Which operators carry a lower bound: two empty orbitals and two lone pairs of Be₂ at 3.65 Å

Be₂, with its nuclei 3.65 Å apart along z. We keep 4 electrons in 4 localized RHF/cc-pVTZ orbitals, and freeze the other 4. Filled in the mean field: 1 = s(Be2), 2 = s(Be1). Empty: 3 = p(Be2), 4 = p(Be1).

Let a_p and b_p remove an up and a down electron from orbital p, and E_pq = a_p†a_q + b_p†b_q. Then H = Σ h_pq E_pq + ½ Σ (pq|rs) (E_pq E_rs − δ_qr E_ps) is defined by these rounded integrals, with h_pq = h_qp and (pq|rs) = (qp|rs) = (rs|pq). Any others are set to zero. That can drop small repulsion integrals, apart from their mean field, which we add to h. With that and the rounding, this H is only a model of the active space. Energies are in millihartree.
h11 = −941, h22 = −941, h33 = −805, h44 = −805, h12 = −27, h13 = 60, h14 = −6, h23 = 6, h24 = −60, h34 = 25
(11|11) = 342, (11|22) = 145, (11|33) = 343, (11|44) = 154, (22|22) = 342, (22|33) = 154, (22|44) = 343, (33|33) = 371, (33|44) = 164, (44|44) = 371
(12|12) = 2, (13|13) = 73, (14|14) = 6, (23|23) = 6, (24|24) = 73, (34|34) = 3
(11|12) = 2, (11|13) = −4, (11|14) = −25, (11|23) = −20, (11|24) = 28, (11|34) = 5, (22|12) = 2, (22|13) = −28, (22|14) = 20, (22|23) = 25, (22|24) = 4, (22|34) = 5, (33|12) = 3, (33|13) = −3, (33|14) = −23, (33|23) = −22, (33|24) = 32, (33|34) = 6, (44|12) = 3, (44|13) = −32, (44|14) = 22, (44|23) = 23, (44|24) = 3, (44|34) = 6
(12|13) = −9, (12|24) = 9, (13|14) = −3, (13|24) = −9, (13|34) = −6, (14|23) = 4, (23|24) = −3, (24|34) = 6

E₀ is the lowest energy of this finite-basis H for 4 electrons with total spin 0. ⟨H⟩ is linear in the moments γ_pq = ⟨E_pq⟩ and Γ(pq|rs) = ⟨E_pq E_rs⟩ − δ_qr γ_ps, the spin-free one- and two-electron reduced density matrices (RDMs). As H is real, we can take the state to be real, with γ_pq = γ_qp and Γ(pq|rs) = Γ(rs|pq) = Γ(qp|sr). Minimizing ⟨H⟩ over all values of the moments that meet a chosen set of necessary conditions is a semidefinite program, and gives a lower bound (the variational 2-RDM method, or bootstrap).

Our operators are the excitations E_pq, the triplet excitations M_pq = √6 b_p†a_q, the singlet pairs S_pq = b_q a_p + b_p a_q, the triplet pairs T_pq = √6 a_q a_p, the hole pairs S† and T†, and c_p = √2 a_p and c†. The square roots only clear fractions. Averaging a state over all directions of its spin leaves γ and Γ unchanged, so we always do so, for trial states too. Then γ and Γ determine the averages of our operators' products. Normal ordering gives
⟨E_pq†E_rs⟩ = δ_pr γ_qs + Γ(qp|rs)
⟨M_pq†M_rs⟩ = 3δ_pr γ_qs − Γ(qp|rs) − 2Γ(qs|rp)
⟨S_pq†S_rs⟩ = Γ(pr|qs) + Γ(ps|qr)
For holes, add 2δ_pq w_rs + 2δ_rs w_pq − δ_ps w_rq − δ_rq w_ps to each Γ(pq|rs), where w = δ − γ.

The N-representability conditions that we impose are:
- Sum rules, two for the number of electrons and one for the total spin: R = Σ γ_pp − 4, R_pq = Σ_r Γ(pq|rr) − 3γ_pq and V_pq = Σ_r Γ(pr|rq) are zero.
- Box bounds: 0 ≤ γ_pp ≤ 2, 0 ≤ Γ(pp|qq) ≤ 4, and any other γ is within ±1 and Γ within ±2.
- ⟨A†A⟩ ≥ 0 for each single operator A above.
- The square O†O has ⟨O†O⟩ ≥ 0 for every real combination O of the operators in a chosen basis, so that their moment matrix ⟨A†B⟩ is positive semidefinite. It has a block for each type of operator, and the constant 1 counts as type E. Complete blocks give the P (S, T), Q (S†, T†) and G (E, M) conditions.

This H is small enough to diagonalize, so we do that first. To make a trial state, we take the main kets of the exact lowest state, and optimize and round their amplitudes. This trial state, which we don't normalize, gives an upper bound. In its kets, pq creates the singlet pair a_p†b_q† + a_q†b_p†, and pp creates a_p†b_p†.
ψ = 100|11 22⟩ − 22|11 44⟩ − 22|22 33⟩ + 5|33 44⟩ + 3|11 34⟩ − 3|14 23⟩ + 3|22 34⟩ − |12 33⟩ − |12 44⟩
Its energy is U ≈ −2536.990, and its correlation energy, counted from its first ket, is 33. The orbitals hold 1.90, 1.90, 0.10 and 0.10 electrons. By the gap we mean U minus the lower bound, and by a gain or loss a rise or fall of the lower bound. We also use E₀ to judge our progress and decide when to stop.

We start with all 73 operators in the basis. The bound is then −2537.926, and the gap is 0.936. Adding the T1 and T2 conditions as well, ⟨O†O + OO†⟩ ≥ 0 for every cubic O, would leave 0.256. The question is which of our operators the bound needs, if we let the gap grow to a limit of about 10. Choices are made before rounding, and ties or very near ties are broken arbitrarily. Gains, losses and computed bounds follow from the rounded gaps, so a very small gain or loss shows as zero. Moments, matrix entries, weights and other diagnostics are each rounded from unrounded values, so they can disagree in the last digits, or show as zero when small. Numbers are computed in floating point unless they are called proved. Proved bounds are rounded outwards, and the windows between them come from the printed numbers, as do percentages. By the minimizer we mean the optimal moments, taken near their analytic centre if they aren't unique.

Leaving aside the smallest blocks:
block | operators | gap without it | gap with no other block
E | 17 | 100.7 | 22.84
M | 16 | 1.680 | 249.0
S | 10 | 1.410 | 517
S† | 10 | 0.995 | 514
T | 6 | 0.936 | 1915
T† | 6 | 0.936 | 1915

The dual solution is a certificate: it writes ⟨H⟩ as the bound plus nonnegative terms, such as weighted squares. A term's slack is its value in ψ, so the slacks add up to the gap and show where the bound, or ψ, falls short. In a tight certificate, an operator's square can therefore have a large weight only if the operator nearly annihilates ψ. A certificate's split into squares isn't unique, so squares that we quote in different places can come from different splits.

These are some of the certificate's main squares:
weight | operator | slack
224 | E44 + 0.98 E22 + 0.17 E14 − 2 + … | 0.17
84 | E13 + 0.22 E31 − 0.18 E24 + 0.11 E23 + … | 0.12
81 | E24 + 0.22 E42 + 0.13 E14 + 0.09 E23 + … | 0.13
21 | M24 − 0.43 M22 − 0.26 M44 − 0.22 M42 + … | 0.10
21 | M13 − 0.49 M44 − 0.45 M22 − 0.22 M31 + … | 0.10
6.2 | S24 + 0.59 S44 + 0.53 S33 + 0.22 S23 + … | 0.04
2.4 | S11† + 0.55 S22† + 0.24 S33† + 0.15 S44† + … | 0.02
The sum E22 + E44 counts the electrons in s(Be1) and p(Be1) together, and that number fluctuates much less than its parts: its variance is 0.0036 in ψ, against 0.18 for E44 alone.
To see why E13 and E31 go together, note that E13|22 33⟩ = E31|11 22⟩. These kets have amplitudes −22 and 100 in ψ, so they cancel in E13 + 0.22 E31. Its square averages to 0.0036 in ψ, against 0.10 for E13 alone.
Note that E24|11 44⟩ = E42|11 22⟩. These kets have amplitudes −22 and 100 in ψ, so they cancel in E24 + 0.22 E42. Its square averages to 0.0036 in ψ, against 0.10 for E24 alone.

Losses from leaving out sum rules instead: the R_pp → 0.000; the other R_pq → 0.000; the spin rules → 0.055; all but R → 0.194.

We first remove the whole of blocks T, T†, c and c†, which leaves a gap of 1.025. We then try removing each operator in turn, and drop E33, M11, M14, M23, S14 and S34, which add little. That leaves a gap of 1.049. From here we remove one operator at a time. Removing an operator is like adding an infinite ε to its diagonal entry in the moment matrix. As ε grows, the bound falls at the rate Z, the operator's diagonal entry in the certificate's Gram matrix. But Z shrinks as other operators take over, at first over the range r = −Z/(dZ/dε). So Zr is a rough guide to the loss. It is usually too low, and far too low if the others can't take over fully. One extra solve gives Z and r for every operator, from the interior-point solver's Hessian on the central path at a barrier weight of gap/200. The first time, we try every removal by solving again. After that we try the four with the least Zr, five at random, and those that lost least when last tried. We take the one that loses least, and the tables show it with a random sample of the others that we tried.

With 47 operators left, the gap is 1.049. We try 47 removals, and show 9.
operator | Z | r | Zr | loss
E11 | 0.31 | 0.36 | 0.11 | 0.343
E44 | 217 | 0.075 | 16 | 93.7
M22 | 7.6 | 0.010 | 0.076 | 0.120
M32 | 0.020 | 3.6 | 0.072 | 0.114
M34 | 0.19 | 0.14 | 0.027 | 0.041
M41 | 0.019 | 3.4 | 0.065 | 0.102
S23 | 0.36 | 0.039 | 0.014 | 0.022
S24 | 7.7 | 0.0021 | 0.016 | 0.108
S34† | 0.026 | 0.67 | 0.017 | 0.020
We remove S34†, which puts a singlet pair into p(Be2) and p(Be1).
The new minimizer has Γ(23|23) = −0.08 (0.00 in ψ; coefficient 6 in ⟨H⟩, counting every term with this moment). For A = S22†, B = S44†, C = S33† and D = S34†,
⟨A†A⟩ = 4 − 4γ22 + 2Γ(22|22) = 0.19272
⟨A†B⟩ = 2Γ(24|24) = −0.8366, ⟨B†B⟩ = 4 − 4γ44 + 2Γ(44|44) = 3.798
⟨A†C⟩ = 2Γ(23|23) = −0.1691, ⟨B†C⟩ = 2Γ(34|34) = 0.069, ⟨C†C⟩ = 4 − 4γ33 + 2Γ(33|33) = 3.80
⟨A†D⟩ = 2Γ(23|24) = 0.0711, ⟨B†D⟩ = −2γ34 + 2Γ(34|44) = 0.021, ⟨C†D⟩ = −2γ34 + 2Γ(33|34) = 0.02, ⟨D†D⟩ = 2 − γ33 − γ44 + Γ(33|44) + Γ(34|43) = 1.82
So O = A + 0.22B + 0.04C − 0.04D has ⟨O†O⟩ = −0.0010, against 0.0068 in ψ.

Next we remove these, with the gap after each: S23 → 1.086; S12 → 1.096; M12 → 1.122.

With 43 operators left, the gap is 1.122. We try 14 removals, and show 5.
operator | Z | r | Zr | loss
E22 | 210 | 0.11 | 23 | 116.1
E32 | 0.11 | 1.2 | 0.13 | 0.462
M21 | 0.14 | 0.17 | 0.024 | 0.048
S12† | 1.8 | 0.025 | 0.045 | 0.075
S14† | 1.5 | 0.041 | 0.062 | 0.060
We remove M21, which moves an electron from s(Be2) to s(Be1) and flips its spin.
The new minimizer has this moment matrix. For A = M22, B = M21 and C = M32,
⟨A†A⟩ = 3γ22 − 3Γ(22|22) = 0.0020
⟨A†B⟩ = 3γ12 − 3Γ(12|22) = 0.0228, ⟨B†B⟩ = 3γ11 − 2Γ(11|22) − Γ(12|21) = 0.25
⟨A†C⟩ = −3Γ(22|23) = 0.065, ⟨B†C⟩ = −3Γ(12|32) = 0.00, ⟨C†C⟩ = 3γ22 − 2Γ(22|33) − Γ(23|32) = 5.46
So O = A − 0.1B − 0.01C has ⟨O†O⟩ = −0.00081, against 0.011 in ψ.

Next we remove M33, which leaves a gap of 1.225.

With 41 operators left, the gap is 1.225. We try 12 removals, and show 8.
operator | Z | r | Zr | loss
M24 | 21 | 0.023 | 0.48 | 0.235
M34 | 0.17 | 0.21 | 0.036 | 0.071
M43 | 0.16 | 0.19 | 0.030 | 0.064
S11 | 0.30 | 0.33 | 0.10 | 0.510
S11† | 5.5 | 0.014 | 0.077 | 0.242
S22† | 4.8 | 0.012 | 0.058 | 0.238
S23† | 1.6 | 0.055 | 0.088 | 0.071
S33† | 0.29 | 0.25 | 0.073 | 0.142
We remove M43, which moves an electron from p(Be2) to p(Be1) and flips its spin. That makes M13 matter more: its loss rises from 0.203 to 0.354.
The new minimizer has Γ(44|44) = 0.098 (0.092 in ψ) and Γ(34|44) = −0.006 (−0.012 in ψ; coefficient 12 in ⟨H⟩). For A = M44 and B = M43,
⟨A†A⟩ = 3γ44 − 3Γ(44|44) = 0.0028
⟨A†B⟩ = 3γ34 − 3Γ(34|44) = −0.051, ⟨B†B⟩ = 3γ33 − 2Γ(33|44) − Γ(34|43) = 0.27
So O = A + 0.2B has ⟨O†O⟩ = −0.0068, against 0.015 in ψ.

Next we remove S24†, which leaves a gap of 1.370.

With 39 operators left, the gap is 1.370. We try 15 removals, and show 8.
operator | Z | r | Zr | loss
E31 | 4.2 | 0.31 | 1.3 | 6.20
M13 | 21 | 0.034 | 0.71 | 0.375
M22 | 3.9 | 0.010 | 0.039 | 0.055
M44 | 5.4 | 0.033 | 0.18 | 0.178
S33 | 4.8 | 0.020 | 0.10 | 1.071
S22† | 3.7 | 0.013 | 0.048 | 0.357
S33† | 0.27 | 0.26 | 0.070 | 0.136
S44† | 0.19 | 0.23 | 0.044 | 0.151
We remove M22, which flips the spin in s(Be1).
The new minimizer has Γ(22|23) = −0.04 (0.00 in ψ; coefficient 50 in ⟨H⟩). For A = M22 and B = M32,
⟨A†A⟩ = 3γ22 − 3Γ(22|22) = 0
⟨A†B⟩ = −3Γ(22|23) = 0.112, ⟨B†B⟩ = 3γ22 − 2Γ(22|33) − Γ(23|32) = 5.43
So O = A − 0.02B has ⟨O†O⟩ = −0.0023, against 0.013 in ψ.

With 38 operators left, the gap is 1.425. We try 11 removals, and show 8.
operator | Z | r | Zr | loss
E21 | 1.8 | 0.12 | 0.22 | 0.839
M32 | 0.017 | 4.4 | 0.075 | 0.126
S13 | 11 | 0.0043 | 0.047 | 0.402
S13† | 12 | 0.0041 | 0.049 | 0.217
S22† | 3.6 | 0.014 | 0.050 | 0.344
S23† | 1.9 | 0.051 | 0.10 | 0.093
S33† | 0.27 | 0.27 | 0.073 | 0.137
S44† | 0.19 | 0.23 | 0.044 | 0.130
We remove S23†, which puts a singlet pair into s(Be1) and p(Be2). That makes M24 matter more: its loss rises from 0.284 to 0.417.
The new minimizer has Γ(22|23) = −0.04 (0.00 in ψ; coefficient 50 in ⟨H⟩). For A = S22†, B = S23†, C = S14† and D = S44†,
⟨A†A⟩ = 4 − 4γ22 + 2Γ(22|22) = 0.204
⟨A†B⟩ = −2γ23 + 2Γ(22|23) = −0.032, ⟨B†B⟩ = 2 − γ22 − γ33 + Γ(22|33) + Γ(23|32) = 0.089
⟨A†C⟩ = 2Γ(12|42) = 0.004, ⟨B†C⟩ = Γ(12|43) + Γ(13|42) = −0.070, ⟨C†C⟩ = 2 − γ11 − γ44 + Γ(11|44) + Γ(14|41) = 0.091
⟨A†D⟩ = 2Γ(24|24) = −0.847, ⟨B†D⟩ = 2Γ(24|34) = 0.002, ⟨C†D⟩ = −2γ14 + 2Γ(14|44) = −0.069, ⟨D†D⟩ = 4 − 4γ44 + 2Γ(44|44) = 3.79
So O = A + 0.7B + 0.6C + 0.2D has ⟨O†O⟩ = −0.022, against 0.049 in ψ.

Next we remove M32, which leaves a gap of 1.635.

With 36 operators left, the gap is 1.635. We try 10 removals, and show 6.
operator | Z | r | Zr | loss
M31 | 1.0 | 0.74 | 0.74 | 0.848
M41 | 0.021 | 4.2 | 0.088 | 0.138
S24 | 8.6 | 0.0071 | 0.061 | 0.319
S12† | 2.2 | 0.052 | 0.11 | 0.166
S33† | 0.21 | 0.32 | 0.067 | 0.160
S44† | 0.10 | 0.39 | 0.039 | 0.128
We remove S44†, which puts a singlet pair into p(Be1).
The new minimizer has γ12 = 0.026 (0.011 in ψ; coefficient −54 in ⟨H⟩) and Γ(12|22) = −0.006 (0.006 in ψ; coefficient 4 in ⟨H⟩). For A = S12†, B = S22† and C = S44†,
⟨A†A⟩ = 2 − γ11 − γ22 + Γ(11|22) + Γ(12|21) = 0.02
⟨A†B⟩ = −2γ12 + 2Γ(12|22) = −0.063, ⟨B†B⟩ = 4 − 4γ22 + 2Γ(22|22) = 0.21
⟨A†C⟩ = 2Γ(14|24) = 0.03, ⟨B†C⟩ = 2Γ(24|24) = −0.85, ⟨C†C⟩ = 4 − 4γ44 + 2Γ(44|44) = 3.79
So O = A + B + 0.2C has ⟨O†O⟩ = −0.072, against 0.0063 in ψ.

Next we remove M41, which leaves a gap of 1.885.

With 34 operators left, the gap is 1.885. We try 10 removals, and show 7.
operator | Z | r | Zr | loss
E12 | 2.5 | 0.11 | 0.28 | 1.72
M42 | 1.1 | 1.4 | 1.5 | 1.16
S13 | 12 | 0.0089 | 0.11 | 0.494
S22 | 0.34 | 0.49 | 0.17 | 1.070
S24 | 10 | 0.010 | 0.10 | 0.490
S13† | 6.1 | 0.011 | 0.067 | 0.132
S33† | 0.25 | 0.32 | 0.080 | 0.172
We remove S13†, which puts a singlet pair into s(Be2) and p(Be2). That makes the constant matter more: its loss rises from 122.2 to 174.3.
The new minimizer has γ34 = −0.041 (−0.025 in ψ; coefficient 50 in ⟨H⟩) and Γ(13|41) = 0.028 (0.012 in ψ; coefficient −6 in ⟨H⟩). For A = S13† and B = S14†,
⟨A†A⟩ = 2 − γ11 − γ33 + Γ(11|33) + Γ(13|31) = 0.005
⟨A†B⟩ = −γ34 + Γ(11|34) + Γ(13|41) = 0.055, ⟨B†B⟩ = 2 − γ11 − γ44 + Γ(11|44) + Γ(14|41) = 0.07
So O = A − 0.6B has ⟨O†O⟩ = −0.036, against 0.023 in ψ.

Next we remove S14†, which leaves a gap of 2.070.

With 32 operators left, the gap is 2.070. We try 10 removals, and show 7.
operator | Z | r | Zr | loss
E31 | 4.9 | 0.71 | 3.5 | 7.41
E43 | 10 | 0.21 | 2.1 | 5.52
M44 | 3.6 | 0.033 | 0.12 | 0.139
S24 | 7.9 | 0.017 | 0.13 | 0.665
S11† | 1.9 | 0.017 | 0.032 | 0.217
S22† | 0.39 | 0.22 | 0.086 | 0.144
S33† | 0.10 | 0.27 | 0.027 | 0.095
We remove S33†, which puts a singlet pair into p(Be2).
The new minimizer has γ12 = 0.037 (0.011 in ψ; coefficient −54 in ⟨H⟩). For A = S11†, B = S12† and C = S33†,
⟨A†A⟩ = 4 − 4γ11 + 2Γ(11|11) = 0.212
⟨A†B⟩ = −2γ12 + 2Γ(11|12) = −0.079, ⟨B†B⟩ = 2 − γ11 − γ22 + Γ(11|22) + Γ(12|21) = 0.05
⟨A†C⟩ = 2Γ(13|13) = −0.86, ⟨B†C⟩ = 2Γ(13|23) = 0.02, ⟨C†C⟩ = 4 − 4γ33 + 2Γ(33|33) = 3.79
So O = A + 0.8B + 0.2C has ⟨O†O⟩ = −0.068, against 0.0056 in ψ.

With 31 operators left, the gap is 2.165. We try 9 removals, and show 8.
operator | Z | r | Zr | loss
E42 | 5.0 | 0.86 | 4.3 | 7.79
M13 | 19 | 0.078 | 1.5 | 0.728
M34 | 0.64 | 0.39 | 0.25 | 0.471
M42 | 1.1 | 1.6 | 1.8 | 1.21
M44 | 3.2 | 0.027 | 0.086 | 0.096
S13 | 13 | 0.0081 | 0.11 | 0.683
S11† | 0.40 | 0.31 | 0.12 | 0.122
S22† | 0.34 | 0.35 | 0.12 | 0.104
We remove M44, which flips the spin in p(Be1).
The new minimizer has Γ(34|44) = −0.036 (−0.012 in ψ; coefficient 12 in ⟨H⟩), Γ(44|44) = 0.108 (0.092 in ψ), Γ(33|44) = 0.08 (0.02 in ψ), γ44 = 0.108 and Γ(34|43) = −0.03. For O = M44 − 0.4 M34,
⟨O†O⟩ = [3γ44 − 3Γ(44|44)] + 0.16[3γ44 − 2Γ(33|44) − Γ(34|43)] + 2.4Γ(34|44) = 0.000 + 0.031 − 0.086 = −0.055, against 0.033 in ψ.

Next we remove S11†, which leaves a gap of 2.355.

With 29 operators left, the gap is 2.355. We try 9 removals, and show 5.
operator | Z | r | Zr | loss
E11 | 1.1 | 0.29 | 0.32 | 16.36
E41 | 0.17 | 1.6 | 0.27 | 0.82
M34 | 0.44 | 0.38 | 0.17 | 0.342
S24 | 11 | 0.011 | 0.12 | 0.502
S12† | 0.90 | 0.036 | 0.032 | 0.031
We remove S12†, which puts a singlet pair into s(Be2) and s(Be1).
The new minimizer has γ12 = 0.042 (0.011 in ψ; coefficient −54 in ⟨H⟩), γ11 = 1.892, γ22 = 1.893, Γ(11|22) = 3.605, Γ(12|21) = −1.819, Γ(12|22) = 0.001 and Γ(22|22) = 1.89. For O = S12† + 0.3 S22†,
⟨O†O⟩ = [2 − γ11 − γ22 + Γ(11|22) + Γ(12|21)] + 0.09[4 − 4γ22 + 2Γ(22|22)] + 0.6[2Γ(12|22) − 2γ12] = 0.001 + 0.019 − 0.049 = −0.029, against 0.017 in ψ.

Next we remove these, with the gap after each: S22† → 2.386; M34 → 2.697.

With 26 operators left, the gap is 2.697. We try 9 removals, and show 6.
operator | Z | r | Zr | loss
E34 | 11 | 0.12 | 1.3 | 8.93
E43 | 11 | 0.12 | 1.3 | 8.93
S11 | 0.41 | 0.52 | 0.21 | 1.19
S13 | 10 | 0.011 | 0.11 | 0.44
S33 | 6.0 | 0.031 | 0.19 | 1.60
S44 | 6.0 | 0.031 | 0.19 | 1.60
We remove S13, which takes a singlet pair from s(Be2) and p(Be2).
The new minimizer has Γ(14|34) = 0.022 (0.000 in ψ; coefficient 0 in ⟨H⟩), Γ(11|33) = 0.004, Γ(12|32) = 0.03, Γ(13|31) = 0.000, Γ(22|22) = 1.89, Γ(24|24) = −0.45 and Γ(44|44) = 0.113. For O = S13 − 0.9 S44 − 0.2 S22,
⟨O†O⟩ = [Γ(11|33) + Γ(13|31)] + 1.62Γ(44|44) + 0.08Γ(22|22) − 3.6Γ(14|34) − 0.8Γ(12|32) + 0.72Γ(24|24) = 0.004 + 0.183 + 0.151 − 0.079 − 0.024 − 0.324 = −0.089, against 0.0043 in ψ.

Next we remove these, with the gap after each: M13 → 3.51; M31 → 3.65.

With 23 operators left, the gap is 3.65. We try 10 removals, and show 8.
operator | Z | r | Zr | loss
E34 | 16 | 0.25 | 4.0 | 8.51
E44 | 192 | 0.19 | 36 | 456
M24 | 16 | 0.067 | 1.1 | 0.34
M42 | 0.94 | 1.0 | 0.94 | 0.34
S22 | 0.33 | 0.24 | 0.079 | 1.12
S24 | 5.5 | 0.017 | 0.094 | 1.49
S33 | 29 | 0.16 | 4.6 | 10.39
S44 | 5.4 | 0.015 | 0.081 | 1.77
We remove M24, which moves an electron from p(Be1) to s(Be1) and flips its spin. That makes S44 matter more: its loss rises from 1.77 to 9.90.
The new minimizer has Γ(24|24) = −0.458 (−0.42 in ψ; coefficient 73 in ⟨H⟩), Γ(22|44) = 0.024 (0.007 in ψ), γ22 = 1.89, γ44 = 0.112 and Γ(24|42) = 0.003. For O = M24 − 0.24 M42,
⟨O†O⟩ = [3γ44 − 2Γ(22|44) − Γ(24|42)] + 0.0576[3γ22 − 2Γ(22|44) − Γ(24|42)] + 1.44Γ(24|24) = 0.285 + 0.324 − 0.660 = −0.051, against 0.013 in ψ.

Next we remove M42, which leaves a gap of 3.99.

With 21 operators left, the gap is 3.99. We try 7 removals.
operator | Z | r | Zr | loss
E12 | 5.5 | 0.13 | 0.72 | 5.82
E21 | 5.6 | 0.12 | 0.67 | 6.51
E24 | 89 | 0.25 | 22 | 32.9
E32 | 0.30 | 2.8 | 0.84 | 1.02
E41 | 0.21 | 2.0 | 0.42 | 0.88
E42 | 5.8 | 1.5 | 8.7 | 9.45
S24 | 2.7 | 0.10 | 0.27 | 1.46
We remove E41, which moves an electron from s(Be2) to p(Be1).
The new minimizer has Γ(13|13) = −0.46 (−0.42 in ψ; coefficient 73 in ⟨H⟩) and Γ(13|14) = 0.11 (0.05 in ψ; coefficient −6 in ⟨H⟩). For A = E13, B = E23, C = E31 and D = E41,
⟨A†A⟩ = γ33 + Γ(13|31) = 0.1131
⟨A†B⟩ = Γ(13|32) = 0.005, ⟨B†B⟩ = γ33 + Γ(23|32) = 0.054
⟨A†C⟩ = Γ(13|13) = −0.457, ⟨B†C⟩ = Γ(13|23) = −0.011, ⟨C†C⟩ = γ11 + Γ(13|31) = 1.89
⟨A†D⟩ = Γ(13|14) = 0.115, ⟨B†D⟩ = Γ(14|23) = −0.21, ⟨C†D⟩ = Γ(13|41) = 0.02, ⟨D†D⟩ = γ11 + Γ(14|41) = 1.82
So O = A − 0.4B + 0.24C − 0.1D has ⟨O†O⟩ = −0.013, against 0.0058 in ψ.

With 20 operators left, the gap is 4.87. We try 10 removals, and show 5.
operator | Z | r | Zr | loss
E12 | 5.6 | 0.13 | 0.73 | 5.60
E23 | 14 | 0.34 | 4.8 | 89.3
E43 | 16 | 0.32 | 5.1 | 11.26
E44 | 170 | 0.38 | 65 | 459
S24 | 2.7 | 0.090 | 0.24 | 1.60
We remove S24, which takes a singlet pair from s(Be1) and p(Be1).
The new minimizer has Γ(23|43) = −0.052 (0.00 in ψ; coefficient 0 in ⟨H⟩), Γ(13|13) = −0.48 (−0.42 in ψ; coefficient 73 in ⟨H⟩), Γ(11|11) = 1.86, Γ(12|14) = −0.05, Γ(22|44) = 0.02, Γ(24|42) = 0.00 and Γ(33|33) = 0.12. For O = S24 + S33 + 0.3 S11,
⟨O†O⟩ = [Γ(22|44) + Γ(24|42)] + 2Γ(33|33) + 0.18Γ(11|11) + 4Γ(23|43) + 1.2Γ(12|14) + 1.2Γ(13|13) = 0.02 + 0.24 + 0.33 − 0.21 − 0.06 − 0.58 = −0.26, against 0.029 in ψ.

Every removal that we try now would take the gap past our limit, so we stop. A check of all the removals shows that the cheapest, of E12, would raise it to 11.63. We end with these 19 operators, for which the bound is −2543.46 and the gap is 6.47:
Block E: all but E33 and E41
Block S: S11, S22, S33, S44

Losses don't add. Two operators that can stand in for each other lose more together than the sum, and two that need each other lose less. We try a random 40 of the 136 pairs that share an orbital or a block. These are the three that lose most relative to the sum, the two that lose least, and three more at random:
A | B | without A | without B | without both
E11 | E14 | 21.49 | 403 | 443
E11 | E22 | 21.49 | 591 | 639
E12 | E21 | 5.16 | 5.83 | 106.5
E14 | E23 | 403 | 92.3 | 473
E22 | E23 | 591 | 92.3 | 671
E23 | E44 | 92.3 | 484 | 537
E34 | E43 | 8.07 | 10.06 | 142.1
E42 | S44 | 10.53 | 20.56 | 139.3

For comparison, a greedy search upwards from an empty basis picks these, with the gap after each: S11† and S14† → 1849; S12†, S13† and S33† → 1335; S23† → 1137; S34† → 981; T12, T13 and T34 → 773; S22 and S44 → 639; S22† → 573; S24† and S44† → 291.8; T24 → 257.6; T14 and T23 → 156.6; S23 → 151.7.

For a proof in whole numbers, we take the conditions that we chose, and leave out operators or split blocks wherever that loses little. We then search for whole numbers near their sum-of-squares certificate for 10⟨H⟩, by lattice reduction and simulated annealing, having found nothing good enough for 2⟨H⟩ or 4⟨H⟩. Each Gram matrix Z below is given by its lower triangle. It is positive semidefinite, since in Gaussian elimination every pivot is positive, and so Σ Z_AB ⟨A†B⟩ ≥ 0.

1: 7435
E22: −3757 1930
E44: −3563 1834 1771
E24: 410 −168 −179 997
E13: 259 −118 −150 −72 834
E14: −754 430 422 26 −16 368
E23: −792 412 363 −11 30 40 246
E43: −747 380 401 37 −95 0 56 214
E34: 845 −404 −401 78 −26 −56 −2 −103 200
E12: −229 119 92 72 −39 46 2 1 0 72
E42: 147 −66 −65 257 −45 0 −13 11 23 17 68
E21: 160 −103 −92 45 −76 0 −59 0 −1 4 18 63
E31: 152 −76 −84 −45 217 −30 6 −34 7 −14 −18 −22 60
E11: −2 −29 −33 −33 −10 −48 −4 −5 −19 −4 −7 20 0 29
E32: −105 58 58 −17 −6 40 6 2 −10 3 −5 −2 −4 −5 5
Pivots: 7435, 32, 28, 905, 743, 213, 115, 25, 20, 7.2, 0.29, 4.0, 0.27, 0.04, 0.005

S33: 274
S44: 59 210
S11: 74 15 20
S22: 12 54 3 14
Pivots: 274, 197, 0.01, 0.07

Single squares, with |O|² = O†O: 98|M33|²
Sum rules: −4497 R + 1685 R11 + 60 R12 − 172 R13 − 460 R14 − 177 R22 − 382 R23 + 640 R24 + 1715 R33 + 148 R34 − 79 R44 − 44 V11 − 52 V12 + 112 V13 + 56 V14 − 71 V22 − 58 V23 − 92 V24 − 120 V33 − 28 V34 − 264 V44
Subtract the averages of all these from 10⟨H⟩. For example, these coefficients of 10⟨H⟩ split as follows:
γ12: −540 = −360 (E) − 180 (sum rules)
γ34: 500 = 944 (E) − 444 (sum rules)
Γ(12|21): 20 = 135 (E) − 115 (sum rules)
Γ(13|13): 730 = 434 (E) + 296 (S)
Γ(13|24): −180 = −180 (E)
Γ(13|42): −180 = −180 (E)
Γ(14|23): 80 = 80 (E)
Γ(14|41): 60 = 368 (E) − 308 (sum rules)
Γ(23|32): 60 = 251 (E) − 191 (sum rules)
Γ(24|24): 730 = 514 (E) + 216 (S)
The remainder is −25423 − 6γ11 − 5γ22 + 4γ33 + 30Γ(11|33) + 2Γ(22|33) + 18Γ(22|44) + 6Γ(33|33) + 4Γ(33|44) + 7Γ(44|44), which by the box bounds is at least −25445.
So E₀ ≥ −25445/10. The computed bound was −2543.46, so this shorter proof gives up 1.04.

With the trial state, we have proved −2544.50 ≤ E₀ ≤ −2536.98, a window of 7.52, or 23% of ψ's correlation energy. Our earlier diagonalization gave E₀ ≈ −2537.25, so the lower bound is off by 7.25 and the upper by 0.27.